Counting the levels of Be³⁺ beside an antiproton under −0.2048 at R = 25

An electron in ℝ³ has H = −½Δ − 4/r_A + 1/r_B in atomic units, with A and B fixed 25 apart. How many states, not counting spin, lie below E = −0.2048?

Intervals for energies are rounded outwards (lower ends down, upper ends up). The percentage comes from the printed numbers.

The united atom, of charge 3, has n < 75/16 there, or 1 + 4 + 9 + 16 = 30 states. Separate atoms, each shifted by the other charge over R, have 1 + 4 + 9 + 16 + 25 = 55 on A under −153/625. The classical phase space holds 62.6. None of this is a proof.

With ξ = (r_A+r_B)/25, η = (r_B−r_A)/25 and axial angular momentum ±m, 2r_Ar_B(H + 0.2048) splits into
X = −∂(ξ²−1)∂ + m²/(ξ²−1) + 64(ξ²−1) − 75ξ and Y = −∂(1−η²)∂ + m²/(1−η²) + 64(1−η²) − 125η.
Its positive prefactor keeps the number of negative directions, so each pair of eigenvalues with αᵢ + βⱼ < 0 is one level under −0.2048, whose united-atom name has l = j+m and n = i+l+1. On Laguerre and Legendre series X and Y are diagonal plus squares. Dropping all squares gives αᵢ ≥ 16(2i+m+1) − m²/4 − 23625/256 and βⱼ ≥ l(l+1) − 125. Keeping the squares among the first N and L coefficients raises these floors, and setting the other coefficients to zero gives ceilings. That brackets the number of levels at each m:
N | L | m=0 | m=1 | m=2 | m=3 | m=4 | m≥5 | states | time
0 | 0 | 0–67 | 0–53 | 0–42 | 0–31 | 0–22 | 0–29 | 0–421 | 2 ms
2 | 3 | 3–56 | 2–42 | 2–32 | 1–22 | 0–14 | 0–12 | 13–300 | 30 ms
3 | 5 | 6–47 | 5–33 | 4–23 | 2–13 | 1–6 | 0–4 | 30–205 | 40 ms
4 | 7 | 10–37 | 8–24 | 5–16 | 3–8 | 1–4 | 0–1 | 44–143 | 30 ms
5 | 9 | 13–27 | 9–18 | 6–11 | 3–5 | 1–2 | 0 | 51–99 | 40 ms
6 | 12 | 15–18 | 10 | 6 | 3 | 1 | 0 | 55–58 | 50 ms
8 | 16 | 15 | 10 | 6 | 3 | 1 | 0 | 55 | 60 ms

Here are the eigenvalues, each certified to a unit in its last place, and the last β with which each α has a negative sum. All of them grow with m, so the first empty m ends the list.
m = 0: α = −63.2, −36.5, −5.2, 29.7, 68.0, 109.1, …; β = −103.3, −60.9, −21.3, 15.3, 48.5, 78.0, …. −63.2 pairs up to 48.5 (1sσ to 5gσ); −36.5 pairs up to 15.3 (2sσ to 5fσ); −5.2 pairs up to −21.3 (3sσ to 5dσ); 29.7 pairs up to −60.9 (4sσ, 5pσ); 68.0 pairs up to −103.3 (5sσ).
m = 1: α = −51.1, −21.9, 11.3, 48.0, 87.7, …; β = −81.3, −40.3, −2.1, 32.9, 64.3, …. −51.1 pairs up to 32.9 (2pπ to 5gπ); −21.9 pairs up to −2.1 (3pπ to 5fπ); 11.3 pairs up to −40.3 (4pπ, 5dπ); 48.0 pairs up to −81.3 (5pπ).
m = 2: α = −38.7, −7.3, 27.8, 66.1, …; β = −59.0, −19.4, 17.3, 50.7, …. −38.7 pairs up to 17.3 (3dδ to 5gδ); −7.3 pairs up to −19.4 (4dδ, 5fδ); 27.8 pairs up to −59.0 (5dδ).
m = 3: α = −26.1, 7.4, 44.3, …; β = −36.5, 1.9, 37.1, …. −26.1 pairs up to 1.9 (4fφ, 5gφ); 7.4 pairs up to −36.5 (5fφ).
m = 4: α = −13.3, 22.1, …; β = −13.6, 23.5, …. −13.3 pairs up to −13.6 (5gγ).
m = 5: α = −0.3, …; β = 9.7, …. No sum is negative.
That makes exactly 15 + 2×(10 + 6 + 3 + 1) = 55 states.

Compared with the united atom, 15 levels have sunk below −0.2048. The last level in is 5gσ, in [−0.264, −0.263], and the first out is 6sσ, in [−0.195, −0.194]. Phase space was 14% too high.

At R = 12.5, X's last terms become 16(ξ²−1) − 37.5ξ, and Y's 16(1−η²) − 62.5η.
m = 0: α = −34.4, −23.2, −7.4, 11.7, 33.6, 57.8, …; β = −49.4, −24.0, −0.9, 19.8, 37.7, …. −34.4 pairs up to 19.8 (1sσ to 4fσ); −23.2 pairs up to 19.8 (2sσ to 5fσ); −7.4 pairs up to −0.9 (3sσ to 5dσ); 11.7 pairs up to −24.0 (4sσ, 5pσ); 33.6 pairs up to −49.4 (5sσ).
m = 1: α = −30.4, −16.3, 1.3, 21.9, 45.0, …; β = −36.0, −11.7, 10.3, 29.7, 46.3, …. −30.4 pairs up to 29.7 (2pπ to 5gπ); −16.3 pairs up to 10.3 (3pπ to 5fπ); 1.3 pairs up to −11.7 (4pπ, 5dπ); 21.9 pairs up to −36.0 (5pπ).
m = 2: α = −25.8, −9.5, 9.8, 31.8, …; β = −22.2, 1.1, 22.1, 40.5, …. −25.8 pairs up to 22.1 (3dδ to 5gδ); −9.5 pairs up to 1.1 (4dδ, 5fδ); 9.8 pairs up to −22.2 (5dδ).
m = 3: α = −20.8, −2.6, 18.3, …; β = −7.9, 14.5, 34.6, …. −20.8 pairs up to 14.5 (4fφ, 5gφ); −2.6 pairs up to −7.9 (5fφ).
m = 4: α = −15.6, 4.3, …; β = 7.0, 28.6, …. −15.6 pairs up to 7.0 (5gγ).
m = 5: α = −10.3, …; β = 22.6, …. No sum is negative.
That makes exactly 14 + 2×(10 + 6 + 3 + 1) = 54 states. From R = 25, the list loses 5gσ.

At R = 50, X's last terms become 256(ξ²−1) − 150ξ, and Y's 256(1−η²) − 250η.
m = 0: α = −121.92, −63.29, −0.36, 66.46, 136.89, 210.67, 287.63, …; β = −211.80, −136.83, −65.12, 3.13, 67.65, 128.11, …. −121.92 pairs up to 67.65 (1sσ to 5gσ); −63.29 pairs up to 3.13 (2sσ to 5fσ); −0.36 pairs up to −65.12 (3sσ to 5dσ); 66.46 pairs up to −136.83 (4sσ, 5pσ); 136.89 pairs up to −211.80 (5sσ); 210.67 pairs up to −211.80 (6sσ).
m = 1: α = −93.7, −32.8, 32.1, 100.8, 172.9, 248.3, …; β = −173.5, −100.1, −30.1, 36.4, 98.9, …. −93.7 pairs up to 36.4 (2pπ to 5gπ); −32.8 pairs up to −30.1 (3pπ to 5fπ); 32.1 pairs up to −100.1 (4pπ, 5dπ); 100.8 pairs up to −173.5 (5pπ); 172.9 pairs up to −173.5 (6pπ).
m = 2: α = −65.36, −2.36, 64.52, 134.99, …; β = −134.93, −63.17, 5.13, 69.72, …. −65.36 pairs up to 5.13 (3dδ to 5gδ); −2.36 pairs up to −63.17 (4dδ, 5fδ); 64.52 pairs up to −134.93 (5dδ).
m = 3: α = −36.9, 28.2, 96.9, …; β = −96.2, −26.1, 40.4, …. −36.9 pairs up to −26.1 (4fφ, 5gφ); 28.2 pairs up to −96.2 (5fφ).
m = 4: α = −8.4, 58.7, …; β = −57.3, 11.1, …. −8.4 pairs up to −57.3 (5gγ).
m = 5: α = 20.3, …; β = −18.2, …. No sum is negative.
That makes exactly 16 + 2×(11 + 6 + 3 + 1) = 58 states. From R = 25, the list gains 6pπ and 6sσ.